Bound states of a network with three attractive vertices and two leads

The wires are CE, CF of length 1; AB, AC, AG, BD, GH of length 2; DG, EF, EH of length 3. Half-infinite leads start at F (two of them). A continuous ψ has the energy ∫ψ′² + Σαψ(vertex)², with α = −1 at E; α = −1/2 at A and B; α = 0 at F; α = 1 at C, D, G and H. Count the levels λ = −κ² below the continuum, and bound them.

Bounds on λ and κ are rounded outwards (lower ones down, upper ones up), and for the supersolution κ coth κℓ is rounded down and κ/sinh κℓ up. Percentages and factors come from the printed bounds, and are rounded up.

For given vertex values, named after the vertices, the least energy is approached with ψ linear on the wires and nearly constant on the leads:

A² + B²/2 + 7C²/2 + 11D²/6 + 2E²/3 + 4F²/3 + 7G²/3 + 11H²/6 − AB − AC − AG − BD − 2CE − 2CF − 2DG/3 − 2EF/3 − 2EH/3 − GH
= (1/2)(B − A − D)² + (4/3)(D − 3A/8 − G/4)² + (5/16)(A − 8C/5 − 2G)² + (4/3)(F − 3C/4 − E/4)² + (39/20)(C − 25E/39 − 20G/39)² − (17/78)(E + 50G/17 + 26H/17)² + (121/51)(G + 49H/242)² + (1087/484)H².

With one negative square, there is exactly one negative level.

Cutting every wire at its midpoint lowers all levels, and forcing ψ = 0 at a vertex's neighbours raises the lowest. Either way, each attractive vertex is left at the centre of a star, whose κ solves one equation.

vertex | cut star | pinned star
A | κ[3 tanh(κ)] = 1/2, κ ≤ 0.42 | unbound: Σ1/ℓ = 3/2 ≥ 1/2
B | κ[2 tanh(κ)] = 1/2, κ ≤ 0.522 | unbound: Σ1/ℓ = 1 ≥ 1/2
E | κ[tanh(κ/2) + 2 tanh(3κ/2)] = 1, κ ≤ 0.589 | unbound: Σ1/ℓ = 5/3 ≥ 1

So λ₁ ≥ −0.347. No pinned star binds, though the network does.

For given vertex values, the least energy plus κ²∫ψ² is a quadratic form. Its matrix Q has the diagonal α + κ×(leads) + Σκ coth κℓ and the off-diagonals −κ/sinh κℓ. At κ = 0.2, (κ coth κℓ, κ/sinh κℓ) is (1.013, 0.994) for ℓ = 1; (0.526, 0.487) for ℓ = 2; (0.372, 0.315) for ℓ = 3. Rounded down and applied to (38, 46, 26, 14, 50, 24, 12, 12), Q gives

A: 1.078×38 − 0.487×(46 + 26 + 12) = 0.056
B: 0.552×46 − 0.487×(38 + 14) = 0.068
C: 3.552×26 − 0.487×38 − 0.994×(50 + 24) = 0.29
D: 1.898×14 − 0.487×46 − 0.315×12 = 0.39
E: 0.757×50 − 0.994×26 − 0.315×(24 + 12) = 0.666
F: 1.785×24 − 0.994×26 − 0.315×50 = 1.246
G: 2.424×12 − 0.487×(38 + 12) − 0.315×14 = 0.328
H: 1.898×12 − 0.315×50 − 0.487×12 = 1.182

Such a positive vector with no negative row (a supersolution) makes Q positive semidefinite, so λ₁ ≥ −0.04. In general Q has one negative pivot for each level below −κ². Take the pivots from A to H.

At κ = 0.187 they are 1.07, 0.323, 3.17, 1.12, 0.425, 0.472, 1.03, 0.019, and at 0.186 the negative one is H's −0.046, so −0.03497 ≤ λ₁ ≤ −0.03459.

Against that upper bound, κ² of the deepest cut star overstates the binding energy by at most a factor of 11, and the supersolution, with κ set just above the numerical ground state's, overstates it by at most 16%.

With R the inverse of the zero-energy form's matrix, changing one α by −1/Rᵥᵥ makes that form singular, and a level passes through zero.

vertex | α | Rᵥᵥ | the count becomes
A | −1/2 | 0.7433 | 2 for α < about −1.85
B | −1/2 | 4.221 | 2 for α < about −0.737
C | 1 | −0.3588 | 0 for α ≥ about 3.79
D | 1 | 970/1087 | 2 for α < −117/970 ≈ −0.121
E | −1 | −602/1087 | 0 for α ≥ 485/602 ≈ 0.806
F | 0 | 0.1582 | 2 for α < about −6.32
G | 1 | 478/1087 | 2 for α < −609/478 ≈ −1.27
H | 1 | 484/1087 | 2 for α < −603/484 ≈ −1.25